Smearing bounds for a quantum plasma of three species

Point charges Z fill space on a rigid background of charge density −3/(4πr_s³), with Coulomb forces, in Hartree units. We bound the ground-state energy per particle, ε, at r_s = 0.02, 0.4, 1.5 and 4.

Species | Fixed share | Z | Mass | Statistics
A | 0.2 | 3 | 1 | Bose
B | 0.2 | 4 | 4 | Fermi, four flavours
C | 0.6 | 5 | 5 | Bose

Bounds are rounded outwards (lower ones down, upper ones up) unless marked ≈, and each species' trial energy is rounded up. Gaps come from the printed numbers.

Following Lieb and Narnhofer, smear each charge over a radius R, with a share Q(y) of it within yR. By Newton's theorem that lowers the repulsion, and with the self-energies Z²α/R added the electrostatic energy is positive. Here α = (1 + ∫₀¹Q²/y² dy)/2. The background costs ZβR²/(2r_s³) more, with β = ∫₀¹y² dQ. The best R = r_s∛(Zα/β) bounds the potential energy by −cZ^(5/3)/r_s, where c = (3/2)∛(α²β).

(a) The density ∝ y(1 + 4y)(1 − y)² has Q = (105/23)y⁴ + (168/23)y⁵ − (490/23)y⁶ + (240/23)y⁷, so Q²/y² = (11025/529)y⁶ + (35280/529)y⁷ − (74676/529)y⁸ − (114240/529)y⁹ + (320740/529)y¹⁰ − (235200/529)y¹¹ + (57600/529)y¹². Then 2α = 1 + 1575/529 + 4410/529 − 24892/1587 − 11424/529 + 320740/5819 − 19600/529 + 57600/6877 = 335314/226941, and β = 70/23 + 120/23 − 735/46 + 560/69 = 55/138. So ∛(α/β) = 1.228 and c ≤ 0.9022.

(b) The density ∝ y(1 − y⁶) has Q = (5/3)y⁴ − (2/3)y¹⁰, so Q²/y² = (25/9)y⁶ − (20/9)y¹² + (4/9)y¹⁸. Then 2α = 1 + 25/63 − 20/117 + 4/171 = 2160/1729, and β = 10/9 − 5/9 = 5/9. So ∛(α/β) = 1.040 and c ≤ 0.9011.

(c) The density ∝ y³(1 + 3y) has Q = (7/25)y⁶ + (18/25)y⁷, so Q²/y² = (49/625)y¹⁰ + (252/625)y¹¹ + (324/625)y¹². Then 2α = 1 + 49/6875 + 21/625 + 324/8125 = 96579/89375, and β = 21/100 + 14/25 = 77/100. So ∛(α/β) = 0.8886 and c ≤ 0.9121.

The uniform ball has α = β = 3/5 and c = 9/10, the best of these. Here ⟨Z^(5/3)⟩ = 0.2 × 6.2403 + 0.2 × 10.079 + 0.6 × 14.620 = 12.036, which one radius for all would raise to ∛(⟨Z²⟩²⟨Z⟩) = ∛(20² × 4.4) = 12.074. Ideal Fermi seas bound the kinetic energy by (0.2 × 0.022164)/r_s² ≈ 0.0044328/r_s². From above, fermions take the best of a Fermi sea, a polarized one and a polarized determinant of Gaussians on a bcc lattice while bosons take a Bogoliubov state or a bcc crystal of Gaussians. The species are either mixed but independent, or apart in neutral domains, and the table has each one's energy per particle.

r_s | 0.02 | 0.4 | 1.5 | 4
ε ≥, uniform balls of one radius | −532.3 | −27.14 | −7.243 | −2.717
ε ≥, (a) | −531.9 | −27.12 | −7.238 | −2.715
ε ≥, (b) | −531.2 | −27.09 | −7.229 | −2.712
ε ≥, (c) | −537.9 | −27.42 | −7.317 | −2.745
ε ≥, uniform balls with R ∝ ∛Z | −530.6 | −27.06 | −7.220 | −2.708
A mixed | −43.2 (Bogoliubov) | −3.44 (crystal) | −1.395 (crystal) | −0.599 (crystal)
B mixed | −48.4 (sea) | −10.25 (crystal) | −3.062 (crystal) | −1.199 (crystal)
C mixed | −214.7 (Bogoliubov) | −23.92 (crystal) | −7.011 (crystal) | −2.727 (crystal)
ε ≤, mixed | −147.1 | −17.09 | −5.098 | −1.995
A apart | −75.8 (Bogoliubov) | −5.22 (Bogoliubov) | −2.311 (crystal) | −1.071 (crystal)
B apart | −10.6 (sea) | −16.64 (crystal) | −5.201 (crystal) | −2.069 (crystal)
C apart | −242.4 (Bogoliubov) | −26.81 (crystal) | −7.914 (crystal) | −3.086 (crystal)
ε ≤, apart | −162.7 | −20.45 | −6.250 | −2.479
best gap/(0.9⟨Z^(5/3)⟩/r_s) | 68% | 24% | 13% | 8.5%